Three-index conditions on a few orbitals: H₃SiPH₂ with Si–P at 4.5 Å, (8e, 8o)

The model geometry is Cs, with these bond lengths in Å: Si–P 2.27; Si–H1, Si–H3 1.49; Si–H2 1.49; P–H4, P–H5 1.42. Angles: H2–Si–P 114°, H1–Si–P 108°, H4–P–Si 94°. Dihedrals: H2–Si–P–H4 −47°, H1–Si–P–H4 75°, H3–Si–P–H4 −169°. From there Si–P is set to 4.5 Å, the pieces moving rigidly. H is the Coulomb Hamiltonian of 8 electrons in the 8 natural orbitals of a ¹A′ CASSCF/cc-pVDZ solution, with 13 inner orbitals (10 a′, 3 a″) kept full. This finite model is defined by its integrals in double precision, and its lower bounds say nothing about the continuum.

Orbitals (Cs labels; main atomic weights):
1 (a′): σ(Si–H); Si 3s 51%, H1/H2/H3 1s 45%
2 (a′): σ(Si–H2); Si 3p 41%, H2 1s 39%
3 (a″): σ(Si–H1, Si–H3); H1/H3 1s 58%, Si 3p 41%
4 (a′): σ(Si–P); P 3p 51%, Si 3p 39%
5 (a′): σ*(Si–P); P 3p 49%, Si 3p 40%
6 (a′): σ*(Si–H); Si 3s 33%, H1/H3 1s 30%, Si 3p 17%
7 (a″): σ*(Si–H1, Si–H3); Si 3p 55%, H1/H3 1s 41%
8 (a′): σ*(Si–H2); Si 3p 54%, H2 1s 26%

The determinant Φ with occupations |22220000⟩ lies at −632.3903 hartree. E is H's lowest singlet eigenvalue, in millihartree (mEh) from there, and −E will be called the correlation energy. On which orbitals must T1 and T2′ be imposed to mend the DQG lower bound?

Energy bounds are rounded outwards (lower ones down, upper ones up). The gaps and percentages that follow come from the printed numbers.

⟨H⟩ is linear in the one- and two-electron density matrices (the moments), so its minimum under conditions that every state obeys is a lower bound, here certified in interval arithmetic. The minimizing moments are called the optimum. With annihilators a, occupations n = a†a and their total N, ⟨B†B⟩ ≥ 0 for any linear combination B of monomials aa (D), a†a† (Q) or a†a (G). For aaa (T1) or a†aa (T2), the three-electron terms cancel in ⟨B†B + BB†⟩ ≥ 0. T2′ is ⟨B†B + CC†⟩ ≥ 0, where C is of type a†aa and B adds single annihilators to it. The moments are spin-invariant, and obey the sum rules ⟨X(N − 8)⟩ = ⟨XS_z⟩ = 0 for X = 1 or a†a.

Full CI (924 ¹A′ functions) gives a state Ψ with the leading weights |22220000⟩ 0.618, |22202000⟩ 0.349, |12120110⟩ 0.0022, |11220101⟩ 0.0022, |22020020⟩ 0.0020, |20220002⟩ 0.0019 and occupations 1.986, 1.975, 1.975, 1.278, 0.724, 0.026, 0.019, 0.019. Ψ proves E ≤ −146.4648 and is numerically exact, so a lower bound's gap to that is its own slack. DQG gives E ≥ −157.86 in 0.8 s, a gap of 11.3952 mEh, or 7.8% of the correlation energy.

Restricted to k orbitals, T1 and T2′ are matrices with one row for each operator, or k(2k² − k + 1) spin-adapted rows. The DQG optimum, with (uncertified) occupations 1.976, 1.971, 1.971, 1.288, 0.716, 0.029, 0.025, 0.024, violates them by over 10⁻⁵ on 11 of the 28 pairs, 46 of the 56 triples and 70 of the 70 quadruples of orbitals. An eigenvalue is the least value of a condition's mean square over B with coefficients of norm 1. Each line below adds the conditions on one of the most violated sets to DQG, or on all sets of a size at once, as separate matrices.
orbitals | rows | lowest eigenvalue | E ≥ | DQG gap closed
{5,6} | 14 | −0.0026 | −157.79 | 0.6%
{1,8} | 14 | −0.0011 | −157.85 | 0.1%
{1,4,6} | 48 | −0.0059 | −157.67 | 1.7%
{1,5,6} | 48 | −0.0055 | −157.63 | 2.0%
{4,5,6} | 48 | −0.0039 | −157.61 | 2.2%
{1,4,5,6} | 116 | −0.015 | −156.32 | 14%
{1,2,6,8} | 116 | −0.0076 | −156.90 | 8.4%
{1,4,6,8} | 116 | −0.0069 | −157.55 | 2.7%
{1,4,6,7} | 116 | −0.0069 | −157.64 | 1.9%
all pairs | 392 | – | −157.71 | 1.3%
all triples | 2688 | – | −156.86 | 8.8%
all quadruples | 8120 | – | −154.75 | 27%

Now grow the best of those quadruples, 1 [σ(Si–H)], 4 [σ(Si–P)], 5 [σ*(Si–P)] and 6 [σ*(Si–H)], by adding each time the orbital that exposes the lowest eigenvalue. The DQG optimum violates T1 on the set. Take B₁ = a₆↓a₄↑a₁↑ and B₂ = a₅↓a₄↑a₁↑ (braces are anticommutators).
rounded mean of | Ψ | DQG
{B₁†, B₁} = n₁↑n₄↑n₆↓ + (1−n₁↑)(1−n₄↑)(1−n₆↓) = 1 − n₁↑ − n₄↑ − n₆↓ + n₁↑n₄↑ + n₁↑n₆↓ + n₄↑n₆↓ | 0.0072 | 0.0036
{B₂†, B₂} = n₁↑n₄↑n₅↓ + (1−n₁↑)(1−n₄↑)(1−n₅↓) | 0.0016 | 0.0017
{B₁†, B₂} = [n₁↑n₄↑ − (1−n₁↑)(1−n₄↑)]a†₆↓a₅↓ = −(1 − n₁↑ − n₄↑)a†₆↓a₅↓ | 0.0023 | 0.0046
In the last column the cross term's size exceeds the Cauchy–Schwarz limit √(0.0036×0.0017) = 0.0025. For B = B₁ − B₂, ⟨B†B + BB†⟩ = 0.0036 + 0.0017 − 2×0.0046 = −0.0039, against 0.0042 in Ψ.
The DQG optimum violates T2′ on the set. Take B₁ = a†₅↓a₅↑a₁↓ and B₂ = a†₅↓a₆↑a₁↓.
rounded mean of | Ψ | DQG
{B₁†, B₁} = n₁↓n₅↑(1−n₅↓) + (1−n₁↓)(1−n₅↑)n₅↓ = n₅↓ + n₁↓n₅↑ − n₁↓n₅↓ − n₅↑n₅↓ | 0.0022 | 0.0033
{B₂†, B₂} = n₁↓(1−n₅↓)n₆↑ + (1−n₁↓)n₅↓(1−n₆↑) | 0.0079 | 0.0029
{B₁†, B₂} = [n₁↓(1−n₅↓) − (1−n₁↓)n₅↓]a†₅↑a₆↑ = (n₁↓ − n₅↓)a†₅↑a₆↑ | 0.0020 | 0.0062
In the last column the cross term's size exceeds the Cauchy–Schwarz limit √(0.0033×0.0029) = 0.0031. For B = B₁ − B₂, ⟨B†B + BB†⟩ = 0.0033 + 0.0029 − 2×0.0062 = −0.0062, against 0.0061 in Ψ. With 116 rows on {1,4,5,6} (0.6 s), E ≥ −156.32: 14% of the DQG gap is closed.

Adding orbital 2, 3, 7 or 8 would expose an eigenvalue of −0.0057, −0.0049, −0.0039 or −0.0055, so 2 [σ(Si–H2)] is next. The previous optimum violates T1 on the enlarged set. Take B₁ = a₅↑a₄↑a₂↓, B₂ = a₅↑a₄↓a₄↑ and B₃ = a₅↓a₅↑a₄↑.
rounded mean of | Ψ | optimum
{B₁†, B₁} = n₂↓n₄↑n₅↑ + (1−n₂↓)(1−n₄↑)(1−n₅↑) = 1 − n₂↓ − n₄↑ − n₅↑ + n₂↓n₄↑ + n₂↓n₅↑ + n₄↑n₅↑ | 0.001610 | 0.004504
{B₂†, B₂} = n₄↑n₄↓n₅↑ + (1−n₄↑)(1−n₄↓)(1−n₅↑) | 0.001597 | 0.002106
{B₃†, B₃} = n₄↑n₅↑n₅↓ + (1−n₄↑)(1−n₅↑)(1−n₅↓) | 0.001170 | 0.001637
{B₁†, B₂} = −[n₄↑n₅↑ − (1−n₄↑)(1−n₅↑)]a†₂↓a₄↓ = (1 − n₄↑ − n₅↑)a†₂↓a₄↓ | −0.000007 | −0.000565
{B₁†, B₃} = [n₄↑n₅↑ − (1−n₄↑)(1−n₅↑)]a†₂↓a₅↓ = −(1 − n₄↑ − n₅↑)a†₂↓a₅↓ | 0.000007 | −0.000687
{B₂†, B₃} = −[n₄↑n₅↑ − (1−n₄↑)(1−n₅↑)]a†₄↓a₅↓ = (1 − n₄↑ − n₅↑)a†₄↓a₅↓ | −0.001275 | −0.001744
For B = B₁ + 3B₂ + 3B₃, the last column gives ⟨B†B + BB†⟩ = 0.004504 + 9×0.002106 + 9×0.001637 − 6×0.000565 − 6×0.000687 − 18×0.001744 = −0.000713, against 0.003563 in Ψ.
The previous optimum violates T2′ on the enlarged set. Take B₁ = a†₁↓a₅↑a₂↑, B₂ = a†₂↓a₅↑a₁↑ and B₃ = a†₂↓a₅↑a₄↑.
rounded mean of | Ψ | optimum
{B₁†, B₁} = (1−n₁↓)n₂↑n₅↑ + n₁↓(1−n₂↑)(1−n₅↑) = n₁↓ − n₁↓n₂↑ − n₁↓n₅↑ + n₂↑n₅↑ | 0.00792 | 0.00630
{B₂†, B₂} = n₁↑(1−n₂↓)n₅↑ + (1−n₁↑)n₂↓(1−n₅↑) | 0.00670 | 0.00405
{B₃†, B₃} = (1−n₂↓)n₄↑n₅↑ + n₂↓(1−n₄↑)(1−n₅↑) | 0.00147 | 0.00169
{B₁†, B₂} = −[n₅↑ + (1−n₅↑)]a†₂↑a†₂↓a₁↓a₁↑ = −a†₂↑a†₂↓a₁↓a₁↑ | −0.00319 | −0.00335
{B₁†, B₃} = [n₅↑ + (1−n₅↑)]a†₂↑a†₂↓a₄↑a₁↓ = a†₂↑a†₂↓a₄↑a₁↓ | 0.00020 | −0.00043
{B₂†, B₃} = [(1−n₂↓)n₅↑ − n₂↓(1−n₅↑)]a†₁↑a₄↑ = −(n₂↓ − n₅↑)a†₁↑a₄↑ | −0.00075 | −0.00234
For B = B₁ + 2B₂ + 2B₃, the last column gives ⟨B†B + BB†⟩ = 0.00630 + 4×0.00405 + 4×0.00169 − 4×0.00335 − 4×0.00043 − 8×0.00234 = −0.00458, against 0.02264 in Ψ. With 230 rows on {1,2,4,5,6} (0.9 s), E ≥ −155.73: 19% of the DQG gap is closed.

Adding orbital 3, 7 or 8 would expose an eigenvalue of −0.0061, −0.0054 or −0.0088, so 8 [σ*(Si–H2)] is next. The previous optimum violates T1 on the enlarged set. Take B₁ = a₆↑a₅↑a₂↑, B₂ = a₈↑a₅↑a₂↑ and B₃ = a₈↑a₅↑a₄↑.
rounded mean of | Ψ | optimum
{B₁†, B₁} = n₂↑n₅↑n₆↑ + (1−n₂↑)(1−n₅↑)(1−n₆↑) = 1 − n₂↑ − n₅↑ − n₆↑ + n₂↑n₅↑ + n₂↑n₆↑ + n₅↑n₆↑ | 0.0073 | 0.0060
{B₂†, B₂} = n₂↑n₅↑n₈↑ + (1−n₂↑)(1−n₅↑)(1−n₈↑) | 0.0052 | 0.0030
{B₃†, B₃} = n₄↑n₅↑n₈↑ + (1−n₄↑)(1−n₅↑)(1−n₈↑) | 0.0008 | 0.0002
{B₁†, B₂} = [n₂↑n₅↑ − (1−n₂↑)(1−n₅↑)]a†₆↑a₈↑ = −(1 − n₂↑ − n₅↑)a†₆↑a₈↑ | 0.0026 | 0.0030
{B₁†, B₃} = [n₅↑ + (1−n₅↑)]a†₂↑a†₆↑a₈↑a₄↑ = a†₂↑a†₆↑a₈↑a₄↑ | −0.0006 | −0.0010
{B₂†, B₃} = [n₅↑n₈↑ − (1−n₅↑)(1−n₈↑)]a†₂↑a₄↑ = −(1 − n₅↑ − n₈↑)a†₂↑a₄↑ | 0.0002 | 0.0012
For B = B₁ − B₂ + 2B₃, the last column gives ⟨B†B + BB†⟩ = 0.0060 + 0.0030 + 4×0.0002 − 2×0.0030 − 4×0.0010 − 4×0.0012 = −0.0050, against 0.0073 in Ψ.
The previous optimum violates T2′ on the enlarged set. Take B₁ = a†₈↓a₆↑a₂↑, B₂ = a†₆↓a₈↑a₁↑ and B₃ = a†₈↓a₈↑a₂↑, with {B₁†, B₂} = 0.
rounded mean of | Ψ | optimum
{B₁†, B₁} = n₂↑n₆↑(1−n₈↓) + (1−n₂↑)(1−n₆↑)n₈↓ = n₈↓ + n₂↑n₆↑ − n₂↑n₈↓ − n₆↑n₈↓ | 0.01018 | 0.00957
{B₂†, B₂} = n₁↑(1−n₆↓)n₈↑ + (1−n₁↑)n₆↓(1−n₈↑) | 0.00731 | 0.00744
{B₃†, B₃} = n₂↑n₈↑(1−n₈↓) + (1−n₂↑)(1−n₈↑)n₈↓ | 0.00506 | 0.00326
{B₁†, B₃} = [n₂↑(1−n₈↓) − (1−n₂↑)n₈↓]a†₆↑a₈↑ = (n₂↑ − n₈↓)a†₆↑a₈↑ | 0.00426 | 0.00401
{B₂†, B₃} = −[n₈↑ + (1−n₈↑)]a†₁↑a†₈↓a₆↓a₂↑ = −a†₁↑a†₈↓a₆↓a₂↑ | −0.00338 | −0.00396
For B = B₁ − B₂ − 2B₃, the last column gives ⟨B†B + BB†⟩ = 0.00957 + 0.00744 + 4×0.00326 − 4×0.00401 − 4×0.00396 = −0.00183, against 0.00717 in Ψ. With 402 rows on {1,2,4,5,6,8} (2.2 s), E ≥ −152.49: 47% of the DQG gap is closed.

Adding orbital 3 or 7 would expose an eigenvalue of −0.0041 or −0.0061, so 7 [σ*(Si–H1, Si–H3)] is next. With 644 rows on {1,2,4,5,6,7,8} (3.1 s), E ≥ −150.72: 63% of the DQG gap is closed.

Orbital 3 [σ(Si–H1, Si–H3)] comes last. With 968 rows on {1,2,3,4,5,6,7,8} (10 s), E ≥ −146.6281: 99% of the DQG gap is closed, and 0.1633 mEh (0.11% of the correlation energy) is left.

So 7 of the 8 orbitals, with 67% of the rows, bring 64% of what all 8 gain.